Closed-walk bounds for the Γ-matrix Kitaev model on the pendant-spin NbO net, K = (1, 1)

Spins 3/2, each with five anticommuting Hermitian matrices Γ that square to 1, sit on the infinite NbO net with one extra site hanging from every site. Its 3D cell has six sites (A1 to A3, B1 to B3), and A2(−1,−1,0) is A2 shifted by (−1,−1,0) cells. Each cell's nine bonds form two symmetry classes:
class 1, K₁ = 1: A1–A2, A1–A2(−1,−1,0), A1–A3(−1,0,0), A1–A3(0,0,1), A2–A3, A2–A3(0,1,1) (making a connected net)
class 2, K₂ = 1: A1–B1, A2–B2, A3–B3 (to the pendant sites, making dimers)
A site uses a different Γ for each of its bonds in H = Σ K ΓᵢΓⱼ. Bound the ground-state energy per site, e, without assuming a flux sector.

Bounds are rounded outwards (lower ones down, upper ones up). Gaps come from the printed bounds.

Kitaev's mapping turns H into free Majorana fermions with conserved bond signs uᵢⱼ = −uⱼᵢ = ±1. For the best signs, e = −⟨|ε|⟩/2, averaged over the eigenvalues ε of Mᵢⱼ = iKuᵢⱼ. Row sums show |ε| ≤ 5. The moments μₙ = ⟨εⁿ⟩ count closed walks, and odd loops cancel against their reverses. Let w₁, w₂, w₃, w₄, w₅, w₆ be the mean product of iu around these loops, from −1 (π flux) to 1:
w₁: A1–A2–A3–A1(1,0,0)–A2(0,−1,0)–A3(0,0,1), four hexagons a cell
w₂: A1–A2–A1(1,1,0)–A3(0,1,0)–A2(0,1,0)–A1(0,1,0)–A2(−1,0,0)–A3(−1,0,0), twelve octagons a cell
w₃: A1–A2–A3(0,1,1)–A2(0,1,1)–A1(0,1,1)–A2(−1,0,1)–A3(−1,0,1)–A2(−1,−1,0), three octagons a cell
w₄: A1–A2–A1(1,1,0)–A3(0,1,0)–A1(0,1,−1)–A2(−1,0,−1)–A3(−1,1,0)–A1(0,1,0)–A2(−1,0,0)–A3(−1,0,0), 24 decagons a cell
w₅: A1–A2–A1(1,1,0)–A2(1,1,0)–A3(1,1,0)–A1(2,1,0)–A2(1,0,0)–A1(1,0,0)–A2(0,−1,0)–A3(0,0,1), twelve decagons a cell
w₆: A1–A3(−1,0,0)–A2(−1,0,0)–A1(0,1,0)–A3(0,1,1)–A2–A3–A1(1,0,0)–A2(0,−1,0)–A3(0,0,1), twelve decagons a cell
With ΣK² = 5 at A1 and 1 at B1,
  μ₂ = 3
  μ₄ = 23
  μ₆ = 219 + 8w₁
  μ₈ = 2287 + 256w₁ + 32w₂ + 8w₃
  μ₁₀ = 25203 + 5440w₁ + 1280w₂ + 320w₃ + 80w₄ + 40w₅ + 40w₆

Cauchy–Schwarz gives e ≥ −√μ₂/2 ≥ −0.8661. An even polynomial that touches t = |ε| from above at 1 and 3 uses more:
  171 + 235t² − 23t⁴ + t⁶ − 384t = (t − 1)²(t − 3)²(19 + 8t + t²) ≥ 0.
Averaging gives 384⟨|ε|⟩ ≤ 566 + 8w₁, which is at most 574, at w₁ = 1. So e ≥ −287/384 > −0.7474.

For a trial sector, take u = 1 along each bond as listed, but −1 on A1–A2, repeated in every cell. Then w₁ = 1, w₂ = 1, w₃ = 1, w₄ = 1, w₅ = 1 and w₆ = 1, and this sector has μ₄ = 23 and μ₆ = 227. Hölder's inequality gives e ≤ −√(μ₂³/μ₄)/2 ≤ −0.5417, and polynomials under |ε| of degree 8, 12 and 32 give −0.6045, −0.6351 and −0.6813. An uncertified band sum is −0.6917.

Any even polynomial above |ε| on [0, 5] bounds e from below once every loop is given its worst flux. A linear program picks one of each degree, and Sturm's theorem checks it. The last two columns describe the uncertified optimum, and like the gap they use the loop relations.
degree | loop types | e ≥ | with loop relations | relative gap to −0.6813 | touches at t | w₁, w₂, w₃, w₄
2 | 0 | −0.8661 | −0.8661 | 27% | 1.7 | –
4 | 0 | −0.8174 | −0.8174 | 20% | 1.5, 5.0 | –
6 | 1 | −0.7445 | −0.7445 | 9.3% | 1.0, 3.2 | 1
8 | 3 | −0.7367 | −0.7328 | 7.6% | 0.9, 3.0, 5.0 | 1, 1, 1
10 | 6 | −0.7138 | −0.7126 | 4.6% | 0.7, 2.5, 3.6 | 0.63, 0.47, 0.36, 0.73
12 | 21 | −0.7118 | −0.7092 | 4.1% | 0.7, 2.4, 3.6, 5.0 | 0.62, 0.51, 0.51, 0.75
14 | 73 | −0.7053 | −0.7034 | 3.2% | 0.6, 2.1, 3.1, 3.8 | 0.35, 0.35, 0.35, 0.35
Two loops of type 1 merge into one of type 2, whose sign is their product. That relation requires 2w₁ − w₂ ≤ 1. Without the relations, the optimum at degree 8 has w₁ = 1 and w₂ = −1, which makes the left side 3.

The best lower bound is the table's entry for degree 14 with loop relations, from a separate polynomial that isn't printed. So −0.7034 ≤ e ≤ −0.6813. The 0.0221 between the bounds is too wide for this energy argument to fix the sign of w₁, w₂ or w₃. Only w₁, w₂ and w₃ were tested in this way.